A Landau-level droplet of five spin-polarized fermions at L = 17 with Gaussian repulsion: bounds from smaller clusters

Five spin-polarized fermions in the plane are restricted to one Landau level, with orbitals of angular momentum 0, 1, 2, … and total angular momentum L = 17, which leaves 13 states. A pair of relative angular momentum m (odd) has the energy V_m = (9/10)^m, as for a Gaussian potential in the lowest level. Bound the least interaction energy E.

Bounds are rounded outwards (lower ones down, upper ones up), the certificate's constant down, and the first term of each S(x) up. Gaps come from the printed numbers.

The energy is Σ V_m n_m, where n_m ≥ 0 is the mean number of pairs with that m, so conditions on the n_m bound it from below. The m of the 10 pairs sum to 5/2 times the part of L that isn't in the centre of mass, so Σ m n_m ≤ 5·17/2 = 42.5, a mean m ≤ 17/4. The optimum, on the convex hull of V_m, is n₃ = 3.75 and n₅ = 6.25, with V₃ = 0.729 and V₅ ≈ 0.5905, so E ≥ 3.75·0.729 + 6.25·0.5905 → 6.42.

The guiding-centre structure factor at wave number √x is a mean square. Averaged over directions, that says S(x) = 2.5 exp(x/2) + Σ n_m L_m(x) ≥ 0, with Laguerre's L_m. With the first term rounded up, that optimum has S(0.8) ≈ 3.73 + 3.75·(−0.525) + 6.25·(−0.571) ≈ −1.8. Imposing it at 19 points up to x = 5 gives 6.52, at n₁ ≈ 2.35, n₅ ≈ 6.71 and n₇ ≈ 0.944 (rounded afterwards). The rounded certificate is V_m ≥ 0.9374 − 0.061 m + 0.074 L_m(0.7) for m = 1, 3, …, 17, so E ≥ 10·0.9374 − 0.061·42.5 − 0.074·3.55 ≥ 6.51. The unrounded certificate, which isn't printed, proves the stronger 6.52.

Clusters give another bound. Let e_k(M) be the least energy of k particles with angular momentum M. Any k of the five have the same energy per pair as the whole, and a mean internal M ≤ 17(k − 1)/4, so the lower convex hull of e_k over all M ≤ 17 bounds that energy. Only M near the mean are listed, but the hull also takes in the others, bounded by diagonalization or by the hull for k − 1.
k = 3, mean M ≤ 17/2: for M = 4 to 13, e₃ ≥ 2.5717, 2.3457, 2.2052, 2.1501, 2.0288, 1.8906, 1.8762, 1.7532, 1.6209, 1.6209. The one internal state at M = 6 has (9 V₁ + 30 V₃ + 9 V₅)/16. The hull rests on M = 6 and 9, so E ≥ (10/3)·[(1/6)·2.2052 + (5/6)·1.8906] ≥ 6.47.
k = 4, mean M ≤ 51/4: for M = 8 to 17, e₄ ≥ 4.6411, 4.4647, 4.3019, 4.2489, 4.0653, 3.9292, 3.7809, 3.7142, 3.5895, 3.4681. The hull rests on M = 10 and 14, so E ≥ (10/6)·[(5/16)·4.3019 + (11/16)·3.7809] ≥ 6.57.

From above, the best single configuration, in the orbitals 1, 2, 3, 5, 6, has n₁, n₃, …, n₁₅ ≈ 3.21, 2.47, 2.10, 1.23, 0.53, 0.45, 0, 0 and, from all its unrounded n_m, E ≤ 6.88. Diagonalization gives 2.63, 3.29, 1.20, 1.45, 0.92, 0.51, 0.001, 0 and E ≤ 6.69.
bound | largest matrix | E ≥ | gap/6.69 | time
pairs | 1 | 6.42 | 4.0% | –
pairs and S(x) | 1 | 6.52 | 2.5% | 2 ms
k = 3 | 14 | 6.47 | 3.3% | 10 ms
k = 4 | 27 | 6.57 | 1.8% | 10 ms

For L = 14 to 19, the best of these methods, rerun at each L, put E in [7.06, 7.13], [6.89, 6.94], [6.73, 6.86], [6.57, 6.69], [6.41, 6.50], [6.25, 6.36]. So it falls strictly on reaching L = 15, 16, 17, 18 and 19, where the lowest state can't be a centre-of-mass excitation.